When does a Dirac level dive? Critical couplings of the softened Coulomb field 1/√(r² + 0.04r) in two dimensions

In the continuum in two dimensions (ħ = c = 1, unit mass), the radial Dirac equations are G′ + κG/r = (1 + E − V)F and F′ − κF/r = (1 − E + V)G. Here V = −ζf, with f = 1/√(r² + 0.04r). For κ = −1/2, 1/2 and −3/2, bound the ζ at which the lowest level reaches the lower continuum, E = −1. Errors are relative to that ζ.

Bounds are rounded outwards (lower ones down, upper ones up). Errors come from the printed numbers.

At E = −1, eliminating F leaves the form ∫[(G′ + κG/r)²/(ζf) + (2 − ζf)G²] dr, which is positive until the level dives. Completing the square with any y(r) gives ζ ≥ inf L, where L = (2 + y′ − 2κy/r)/((1 + y²)f). Setting the form to zero for a trial G, with averages in G², gives ζ ≤ (1 + √(1 + PK))/P, with P = ⟨f⟩ and K = ⟨(G′/G + κ/r)²/f⟩. From a simple start, and with coefficients from convex optimization, each step adds the term that does best and can be rounded and proved in interval arithmetic, with near ties going to the shorter formula. A few of the others, picked by rank, are compared with it, using unrounded and uncertified optima. The tables give L at a few radii, the lower bound's error, and the time to round and prove it. Errors are measured from the middle of a validated node count's interval.

Take κ = −1/2.
1. With y = 0.8, L = (2 + 0.8/r)/(1.64f) ≥ 0.716, tightest at r ≈ 0.080.
2. Adding ln(1 + 20r) removes 89% of the error. That gain would be 92% as large with r/(0.2 + r) and 42% with r e^(−5r). With y = 0.32 + 0.49 ln(1 + 20r), y′ + y/r = 0.32/r + 0.49 ln(1 + 20r)/r + 9.8/(1 + 20r) and L ≥ 0.93, tightest at r ≈ 0.025 and 0.28.
3. Adding r/√(0.0004 + r²) removes 54% of the error. That gain would be 99% as large with 1/(0.2 + r) and 20% with r/(0.25 + r²). With y = 0.18 + 0.476 ln(1 + 20r) + 0.127r/√(0.0004 + r²), y′ + y/r = 0.18/r + 0.476(ln(1 + 20r)/r + 20/(1 + 20r)) + 12.7(1 + 1250r²)/(1 + 2500r²)^(3/2) and L ≥ 0.944, tightest at r ≈ 0.0073, 0.042 and 0.22.
4. Adding √r removes 46% of the error. That gain would be 81% as large with r/(0.2 + r) and 19% with r/(0.05 + r). With y = 0.12 + 0.3 ln(1 + 20r) + 0.131r/√(0.0004 + r²) + 0.82√r, y′ + y/r = 0.12/r + 0.3 ln(1 + 20r)/r + 6/(1 + 20r) + 13.1(1 + 1250r²)/(1 + 2500r²)^(3/2) + 1.23/√r and L ≥ 0.9495, tightest at r ≈ 0.0052, 0.049 and 0.41.
A node count gives 0.95600 < ζ < 0.95601.
step | L(0.003) | L(0.027) | L(0.1) | L(0.33) | L(1) | error | time
1 | 1.861 | 0.820 | 0.721 | 0.943 | 1.741 | 25% | 20 ms
2 | 1.291 | 0.930 | 0.944 | 0.932 | 1.019 | 2.7% | 70 ms
3 | 1.001 | 0.948 | 0.948 | 0.949 | 1.051 | 1.3% | 0.2 s
4 | 0.9686 | 0.9574 | 0.9542 | 0.9508 | 0.9666 | 0.68% | 0.3 s
G = √r e^(−5.5r) has P ≈ 7.98273 and K = ⟨5.5²/f⟩ ≈ 6.05820, so ζ ≤ 1.006 (5.2%). G = √r e^(−4√r) has P ≈ 7.13281 and K = ⟨(2/√r)²/f⟩ ≈ 4.66126, so ζ ≤ 0.9607 (0.49%).

Take κ = 1/2.
1. With y = −0.8, L = (2 + 0.8/r)/(1.64f) ≥ 0.71, tightest at r ≈ 0.080.
2. Adding ln(1 + 100r) removes 81% of the error. That gain would be 93% as large with 1/(0.05 + r). With y = −1.8 + 0.546 ln(1 + 100r), y′ − y/r = 1.8/r + 54.6/(1 + 100r) − 0.546 ln(1 + 100r)/r and L ≥ 1.1, tightest at r ≈ 0.041 and 0.44.
3. Adding 1/(0.005 + r) removes 70% of the error. That gain would be 97% as large with r/√(0.0004 + r²). With y = −1.5 + 0.45 ln(1 + 100r) − 0.0162/(0.005 + r), y′ − y/r = 1.5/r + 45/(1 + 100r) − 0.45 ln(1 + 100r)/r + 3.24(1 + 400r)/(r(1 + 200r)²) and L ≥ 1.164, tightest at r ≈ 0.022 and 0.27.
A node count gives 1.191972 < ζ < 1.191973.
step | L(0.002) | L(0.019) | L(0.071) | L(0.24) | L(1) | error | time
1 | 2.25 | 0.90 | 0.72 | 0.84 | 1.74 | 40% | 20 ms
2 | 2.114 | 1.145 | 1.116 | 1.128 | 1.223 | 7.7% | 80 ms
3 | 1.373 | 1.165 | 1.181 | 1.166 | 1.475 | 2.3% | 0.2 s
G = r^(3/2) e^(−10r) has P ≈ 5.72460 and K = ⟨(2/r − 10)²/f⟩ ≈ 8.32314, so ζ ≤ 1.40 (17%). G = r^(3/2) e^(−9.2r^(1/3)) has P ≈ 5.12336 and K = ⟨(2/r − 46/(15r^(2/3)))²/f⟩ ≈ 4.90071, so ζ ≤ 1.19251 (0.045%).

Take κ = −3/2.
1. With y = 0.9, L = (2 + 2.7/r)/(1.81f) ≥ 1.86, tightest at r ≈ 0.15.
2. Adding ln(1 + 10r) removes 92% of the error. That gain would be 97% as large with 1/(0.2 + r). With y = 0.43 + 0.489 ln(1 + 10r), y′ + 3y/r = 1.29/r + 1.467 ln(1 + 10r)/r + 4.89/(1 + 10r) and L ≥ 2.045, tightest at r ≈ 0.087 and 0.51.
3. Adding r/√(0.0025 + r²) removes 80% of the error. That gain would be 93% as large with 1/(0.02 + r). With y = 0.247 + 0.476 ln(1 + 10r) + 0.1854r/√(0.0025 + r²), y′ + 3y/r = 0.741/r + 1.428 ln(1 + 10r)/r + 4.76/(1 + 10r) + 14.832(1 + 300r²)/(1 + 400r²)^(3/2) and L ≥ 2.0583, tightest at r ≈ 0.028, 0.10 and 0.39.
A node count gives 2.06164 < ζ < 2.06165.
step | L(0.02) | L(0.071) | L(0.17) | L(0.39) | L(1) | error | time
1 | 2.62 | 1.96 | 1.87 | 2.02 | 2.65 | 9.8% | 10 ms
2 | 2.291 | 2.047 | 2.052 | 2.047 | 2.073 | 0.81% | 70 ms
3 | 2.0666 | 2.0597 | 2.0599 | 2.0583 | 2.0988 | 0.16% | 0.2 s
G = r^(3/2) e^(−9.1r) has P ≈ 5.26834 and K = ⟨9.1²/f⟩ ≈ 19.7695, so ζ ≤ 2.137 (3.7%). G = r^(3/2) e^(−7.8√r) has P ≈ 4.91660 and K = ⟨(3.9/√r)²/f⟩ ≈ 16.8217, so ζ ≤ 2.0643 (0.13%).

The local and trial bounds alone prove that κ = −1/2 dives before κ = 1/2, and prove that κ = 1/2 dives before κ = −3/2.